Temple and Schur bounds for Mn₃Cr₂ as an open chain of 5

Sites 1, 5 are Cr³⁺ (s = 3/2); sites 2, 3, 4 are Mn²⁺ (s = 5/2). H = Σ J Sᵢ·Sⱼ over 4 bonds (model values, cm⁻¹):
J = 12 on 1–2, 4–5
J = 2 on 2–3, 3–4
Bound E(S), the lowest energy of total spin S, and find the ground state's spin.

Bounds are rounded outwards (lower ones down, upper ones up), and the squared elements w and the terms of Schur's sum are rounded up. Errors and differences come from the printed numbers.

With S(…) summing spins, H is H₀ = 12 S₁·S₂ + 12 S₄·S₅ + 2 S(1,2,4,5)·S₃ plus V = −2 S₁·S₃ − 2 S₃·S₅. If S(1,2), S(4,5) and S(1,2,4,5) have spins a, b and c, H₀ has Kambe's levels ε = 6 a(a+1) + 6 b(b+1) − c(c+1) + S(S+1) − 158.75. Piece by piece,
  −2 S₁·S₃ ≥ −2×(3/2)×(5/2) = −7.5
  −2 S₃·S₅ ≥ −2×(5/2)×(3/2) = −7.5
So V ≥ −7.5 − 7.5 = −15.

By Weyl, a sector's nth level is at least its nth ε − 15; ρ is this bound for n = 2. Its first Kambe state has ⟨H⟩ = η ≥ E, where each bond of V adds J × projection factors × the dot product of the groups it joins. V's squared elements w to other states follow from 6j symbols, and only nonzero ones are listed. Temple gives E ≥ η − Σw/(ρ − η) if η < ρ. The Schur complement gives E ≥ L if L < ρ and Σ w/(ε − 15 − L) ≤ η − L.

S = 1/2, 29 multiplets: (a, b, c) = (1, 1, 2) at ε = −140, (1, 2, 3) at −122, (2, 1, 3) at −122, (1, 2, 2) at −116, …
  η = −140 − 2×(−3/8)×(−7) − 2×(−3/8)×(−7) = −150.5, and ρ = −137.
  To (1, 2, 3) at −122: w = 2²×147/160 = 3.675
  To (2, 1, 3) at −122: w = 2²×147/160 = 3.675
  To (1, 2, 2) at −116: w = 2²×1029/320 < 12.87
  To (2, 1, 2) at −116: w = 2²×1029/320 < 12.87
  Temple: E ≥ −150.5 − 33.09/13.5 ≥ −152.96.
  Schur: L = −152.2 works, as 3.675/15.2 + 3.675/15.2 + 12.87/21.2 + 12.87/21.2 ≤ 0.242 + 0.242 + 0.608 + 0.608 = 1.7 ≤ 1.7.

S = 3/2, 52 multiplets: (a, b, c) = (1, 1, 2) at ε = −137, (1, 1, 1) at −133, (1, 2, 3) at −119, (2, 1, 3) at −119, …
  η = −137 − 2×(−3/8)×(−11/2) − 2×(−3/8)×(−11/2) = −145.25, and ρ = −148.
  To (1, 2, 3) at −119: w = 2²×84/25 = 13.44
  To (2, 1, 3) at −119: w = 2²×84/25 = 13.44
  To (1, 2, 2) at −113: w = 2²×2541/1280 < 7.941
  To (2, 1, 2) at −113: w = 2²×2541/1280 < 7.941
  To (1, 2, 1) at −109: w = 2²×441/6400 < 0.2757
  To (2, 1, 1) at −109: w = 2²×441/6400 < 0.2757
  Temple fails, as η ≥ ρ.
  Schur: L = −148.01 works, as 13.44/14.01 + 13.44/14.01 + 7.941/20.01 + 7.941/20.01 + 0.2757/24.01 + 0.2757/24.01 ≤ 0.96 + 0.96 + 0.397 + 0.397 + 0.012 + 0.012 = 2.738 ≤ 2.76. Only L < ρ stops L from rising, although V doesn't couple the first state to the second.

S = 5/2, 66 multiplets: (a, b, c) = (1, 1, 2) at ε = −132, (1, 1, 1) at −128, (1, 1, 0) at −126, (1, 2, 3) at −114, …
  η = −132 − 2×(−3/8)×(−3) − 2×(−3/8)×(−3) = −136.5, and ρ = −143.
  To (1, 2, 3) at −114: w = 2²×5103/800 = 25.515
  To (2, 1, 3) at −114: w = 2²×5103/800 = 25.515
  To (1, 2, 2) at −108: w = 2²×189/320 = 2.3625
  To (2, 1, 2) at −108: w = 2²×189/320 = 2.3625
  To (1, 2, 1) at −104: w = 2²×7/50 = 0.56
  To (2, 1, 1) at −104: w = 2²×7/50 = 0.56
  Temple fails, as η ≥ ρ.
  Schur: L = −143.01 works, as 25.515/14.01 + 25.515/14.01 + 2.3625/20.01 + 2.3625/20.01 + 0.56/24.01 + 0.56/24.01 ≤ 1.822 + 1.822 + 0.119 + 0.119 + 0.024 + 0.024 = 3.93 ≤ 6.51. Only L < ρ stops L from rising, although V doesn't couple the first state to the second.

Diagonalization certifies −151.59028 ≤ E(1/2) ≤ −151.59027. Errors from that upper end, relative to η − E ≈ −150.5 + 151.59027 = 1.09027, with Schur and Ritz keeping the lowest Kambe states exactly:
  Weyl: ≥ −155 (313%)
  Temple: ≥ −152.96 (126%)
  1 state: ≥ −152.2 (56%), ≤ −150.5 (100%)
  3 states: ≥ −152.06 (43%), ≤ −150.79 (73%)
  5 states: ≥ −151.602 (1.1%), ≤ −151.559 (2.9%)
  9 states: ≥ −151.59120 (0.085%), ≤ −151.5876 (0.24%)
  17 states: ≥ −151.59028 (<0.01%), ≤ −151.59027 (<0.01%)
Second-order perturbation theory, −150.5 − 3.675/18 − 3.675/18 − 12.87/24 − 12.87/24 ≈ −151.98, is too low by 36% of η − E.

For other spins Weyl gives E(7/2) ≥ −140 from (1, 1, 2), E(9/2) ≥ −131 from (1, 1, 2), E(11/2) ≥ −102 from (1, 2, 3), and no less for the rest. So S = 1/2 is lowest, by between −148.01 + 151.59027 = 3.58027 and −145.25 + 151.59028 = 6.34028 cm⁻¹.